Freezing one spin at a time: a lower bound for an 11-site piece of the triangular lattice in the Hubbard model

The sites, with one orbital each, lie on a triangular grid:

 1   2           3
   4   5   6   7   8
         9  10
      11

The 16 nearest-neighbour bonds are 1–2, 4–5–6–7–8, 9–10, 1–4, 2–4, 2–5, 3–7, 3–8, 5–9, 6–9, 6–10, 7–10 and 9–11. The Hamiltonian is H = −t Σ hᵢⱼ + U Σ nᵢ↑nᵢ↓, where hᵢⱼ = Σσ (c†ᵢσ cⱼσ + h.c.) hops along a bond. Here t = 1 and U = 3, so energies are in units of t.

We bound E₀, the lowest energy of this finite lattice model with 10 electrons, from below using only 11×11 matrices.

Bounds are rounded outwards (lower ones down, upper ones up), unless marked “about”. Gaps and percentages come from the printed numbers.

The one-electron levels are −3.308, −2.445, −1.712, −0.435, −0.084, 1 (four times), 1.897 and 2.087, so 10 free electrons close a shell below a gap of 1.084. Minimizing the one-body part and the interaction separately gives about −15.97. From above, the best determinant found, which breaks spin symmetry with |n↑ − n↓| up to 0.71, gives −9.067 and a Lanczos vector of spin 0 over 213,444 determinants gives E₀ ≤ −10.347, a correlation energy of 1.280.

Every multiplet has a state with five electrons of each spin. Write H = H↑ + H↓, where H↑ has the up spins' one-body terms and half of the interaction. The down electrons don't move in H↑ (a Falicov–Kimball model), so its minimum is found by freezing them on five sites, raising those by 1.5, and filling the lowest five levels. H↓ has the same minimum. There are 462 patterns, in 245 symmetry classes, and all were bounded in interval arithmetic in 0.01 s. These are the lowest eight and the highest two. A bond is cut if just one of its ends holds a frozen electron.

frozen on | equivalent patterns | bonds cut | moving electrons there | energy ≥
{2, 3, 4, 6, 9} | 2 | 12 | 1.10 | −5.8132
{2, 3, 4, 6, 7} | 2 | 10 | 1.12 | −5.8105
{2, 3, 4, 7, 9} | 2 | 12 | 1.14 | −5.7540
{2, 4, 6, 7, 9} | 1 | 12 | 1.16 | −5.7510
{2, 3, 4, 6, 8} | 1 | 10 | 1.15 | −5.7491
{2, 3, 6, 7, 9} | 4 | 11 | 1.14 | −5.7275
{2, 3, 4, 9, 10} | 2 | 11 | 1.12 | −5.7198
{2, 3, 4, 6, 10} | 2 | 11 | 1.19 | −5.6953
{1, 5, 6, 9, 11} | 1 | 7 | not unique | −4.5538
{1, 5, 9, 10, 11} | 1 | 8 | not unique | −4.5417

With {2, 3, 4, 6, 9} frozen, the filled levels are −2.661, −1.830, −1.064, −0.208 and −0.050, and the next is 1.239. No pattern cuts more than its 12 bonds. Before rounding, the filled levels add up to the table's first energy, so E₀ ≥ 2×(−5.8132) = −11.6264. That closes 77% of the distance from −15.97 to the upper bound and leaves 100% of the correlation energy.

Nothing yet makes the frozen and the moving electrons share one density, as the two spins do at Sᶻ = 0 in any multiplet. Adding Σ wᵢ(nᵢ↑ − nᵢ↓) to H↑ and subtracting it from H↓ leaves H unchanged, and keeps the halves mirror images. A moving electron now pays wᵢ and a frozen one −wᵢ. The table gives mean densities per spin and site for the pattern above, each rounded on its own, and tuned values of w, with w₁ = 0.

equivalent sites | frozen | moving | trial state | w
1 | 0 | 0.72 | 0.50 | 0
2, 4 | 1 | 0.21 | 0.37 | −0.14
3, 8 | 1/2 | 0.37 | 0.43 | −0.13
5 | 0 | 0.71 | 0.52 | 0.07
6 | 1 | 0.22 | 0.44 | −0.09
7 | 0 | 0.45 | 0.43 | −0.07
9 | 1 | 0.27 | 0.50 | 0.02
10 | 0 | 0.60 | 0.47 | −0.03
11 | 0 | 0.86 | 0.54 | 0.14

lowest patterns now | bonds cut | filled levels' sum ≥ | Σw over the pattern | energy ≥
{1, 3, 5, 10, 11} | 12 | −5.3494 | 0.05 | −5.3994
{2, 3, 5, 10, 11} | 11 | −5.4865 | −0.09 | −5.3965
{1, 2, 3, 5, 11} | 8 | −5.4558 | −0.06 | −5.3958
{2, 3, 4, 10, 11} | 10 | −5.6948 | −0.3 | −5.3948
{2, 3, 6, 7, 9} | 11 | −5.8028 | −0.41 | −5.3928
{2, 3, 4, 6, 9} | 12 | −5.8680 | −0.48 | −5.3880

So E₀ ≥ 2×(−5.3994) = −10.7988, and the gap shrinks by 65%, to 35% of the correlation energy. For other U and electron numbers N the same steps give:

U | N | a lowest pattern at w = 0 | bonds cut | E₀ ≥ | with tuned w | E₀ ≤ (determinant)
−4 | 10 | {1, 3, 5, 10, 11} | 12 | −29.302 | −28.593 | −26.818
0.5 | 10 | {2, 3, 4, 6, 7} | 10 | −15.092 | −14.828 | −14.766
2 | 10 | {2, 3, 4, 6, 7} | 10 | −12.841 | −12.055 | −11.217
4 | 10 | {2, 3, 4, 6, 9} | 12 | −10.617 | −9.871 | −7.669
8 | 10 | {2, 3, 4, 6, 9} | 12 | −7.949 | −7.541 | −4.956
16 | 10 | {2, 3, 4, 6, 8} | 10 | −5.998 | −5.666 | −3.258
3 | 4 | {3, 11} | 3 | −11.313 | −10.681 | −10.235
3 | 6 | {1, 10, 11} | 6 | −13.797 | −13.020 | −12.327
3 | 8 | {1, 3, 5, 10} | 11 | −13.193 | −12.914 | −11.770
3 | 12 | {2, 4, 6, 7, 9, 10} | 9 | −7.930 | −7.062 | −5.219
3 | 14 | {2, 4, 5, 6, 7, 9, 10} | 5 | −2.156 | −1.457 | −0.049
3 | 16 | {1, 2, 5, 6, 7, 9, 10, 11} | 5 | 5.338 | 5.972 | 6.664